Weighted clusters for the mixed-spin (3/2, 1/2) Heisenberg model on the two-sublattice honeycomb lattice

Spins 3/2 (A sites) and 1/2 (B sites) sit on the infinite honeycomb lattice. Its 2D cell has two sites (A, B), and B(−1,0) is B shifted by (−1,0) cells. Each cell's three bonds are equivalent, with J = 1: A–B, A–B(−1,0), A–B(0,−1).
H = Σ J Sᵢ·Sⱼ counts each bond once, with ħ = 1. Bound the ground-state energy per site, e.

Bounds are rounded outwards (lower ones down, upper ones up), and a tiny safety margin can shift even round values. Unless stated otherwise, gaps and percentages come from the printed numbers.

Let c be the mean of ⟨S·S⟩ over the bonds. Then e = 1.5 c. Adding angular momenta shows 3c ≥ −11/4 on a three-arm star (B, A, A(1,0), A(0,1)). Multiplying by 0.5 gives e ≥ −1.3750.

Any state bounds e from above. These repeat a unit along the given cell vectors, perhaps with commuting or disjoint gates on top, so that interval arithmetic can evaluate them on the infinite lattice.
optimized unit | repeated by | e ≤
two unentangled spins | (1,0) (0,1) | −1.125 + 10⁻⁶
two spins with 3 commuting gates exp(−iθSᶻSᶻ), one a bond, in local axes | (1,0) (0,1) | −1.3276
one 10-site cluster | (2,−3) (1,1) | −1.2863
two 10-site clusters joined by two 3-site and six 2-site gates | (5,−5) (1,1) | −1.3429

For Anderson's cluster bound, spread one cell's total coupling, 3 for c, over the matching terms in a cluster, to make an operator W. Averaged over its symmetry copies, ⟨W⟩ = 2e in the ground state, so e ≥ λ/2 for its lowest eigenvalue λ. The weights can be tuned, and other terms added with weights that cancel over equivalent places, since neither changes that average. These are six of 34 clusters tried with tuned weights, each the best trade-off of bound and simplicity in its size range, except VI, picked as a weaker contrast:
I, B with two of its three neighbours: B, A(1,0), A(0,1)
II, B with its three neighbours: B, A, A(1,0), A(0,1)
III, a hexagon with one of its six neighbours: A, B, A(1,0), B(1,−1), A(1,−1), B(0,−1), A(0,1)
IV, A with its three neighbours and four further sites: A, B, B(−1,0), B(0,−1), A(1,−1), A(−1,1), A(−1,0), A(0,−1)
V, a hexagon with four of its six neighbours: A, B, A(1,0), B(1,−1), A(1,−1), B(0,−1), A(0,1), B(1,−2), A(0,−1), A(2,−1)
VI, B with its three neighbours and six further sites: B, A, A(1,0), A(0,1), B(1,0), B(−1,0), B(0,1), B(0,−1), B(1,−1), B(−1,1)

The table has certified lower bounds on e, with the number of free weights in brackets. The gap is from a row's best bound to the best trial state's energy, relative to that energy's magnitude, 1.3429.
cluster | sites | bonds | equal weights | tuned weights | added pair terms | added four-site terms | gap | seconds
I | 3 | 2 | −1.5001 | none free | none free | not run | 12% | <0.1
II | 4 | 3 | −1.3751 | none free | none free | none free | 2.4% | <0.1
III | 7 | 7 | −1.4283 | −1.3741 (3) | −1.3625 (9) | −1.3625 (25) | 1.5% | 0.8
IV | 8 | 7 | −1.4135 | −1.3688 (3) | −1.3551 (12) | −1.3547 (38) | 0.88% | 2
V | 10 | 10 | −1.3959 | −1.3642 (5) | −1.3523 (24) | not run | 0.70% | 28
VI | 10 | 9 | −1.6309 | −1.3751 (1) | −1.3751 (3) | −1.3751 (9) | 2.4% | 1
On V, tuned weights close 60% of the gap from −1.3959 and added pair terms 22%. The 8 sites of IV beat the 10 of VI by 0.0204.

Number the sites of IV from 1 to 8. Each row's terms share its weight evenly.
for | terms | equal weight | mean in a ground state of that W | tuned weight
c | 1–2 | 3/7 | −1.211 | 0.03
c | 1–3, 1–4 | 6/7 | −0.844 | 1.05
c | 3–6, 4–5 | 6/7 | −0.924 | 0.96
c | 3–7, 4–8 | 6/7 | −0.924 | 0.96
Equal weights let c be −1.211 on 1–2 but −0.844 on the equivalent 1–3. Tuning gives these two terms the weights 0.030 and 0.53, and both means become −0.912 in a mixture of the tuned W's lowest states. For total Sᶻ = 4, 5, 6, 7, 8, W's lowest levels are −2.7376, −2.7376, −2.7376, −2.6901, −0.3282, and no other sector goes below the least of them. With these rounded weights, interval Cholesky factorization proves W ≥ −2.7377, so e ≥ −1.3689. The table's −1.3688 comes from a separate certificate, with the weights tuned to seven decimals.

That optimum still tells apart operators that the lattice makes equivalent. Added terms equalize the sets (a), (b) and (c) in turn, each the best of up to four tried, using five of the nine further free weights.
set | added terms | mean just before its turn | weight
(a) | S·S on 1–5, 1–6 | 2.198 | −0.026
(a) | S·S on 1–7, 1–8 | 2.198 | −0.167
(a) | S·S on 5–8, 6–7 | 2.250 | 0.191
(a) | S·S on 7–8 | 2.166 | 0.002
(b) | S·S on 2–3, 2–4 | 0.236 | 0.349
(b) | S·S on 3–4 | 0.203 | −0.349
(c) | S·S on 2–7, 2–8 | −0.686 | −0.035
(c) | S·S on 3–5, 4–6 | −0.644 | 0.035
The four earlier weights are now 0.13, 1.028, 0.929, 0.913. With this rounding, W ≥ −2.7152, so e ≥ −1.3576, a gain of 0.0113. With unrounded weights, the three steps bring 59%, 38% and 3% of the gain. The table's −1.3551 comes from a separate certificate, with all twelve free weights tuned to seven decimals.

The best lower bound is the table's entry for V with added pair terms, whose certificate isn't printed. So −1.3523 ≤ e ≤ −1.3429, which is 0.2179 to 0.2273 below the unentangled state's −1.125. Quantum Monte Carlo on 968 sites at temperature 1/20 gives an uncertified −1.3446 ± 0.0002, 82% of the way from the lower bound to the upper.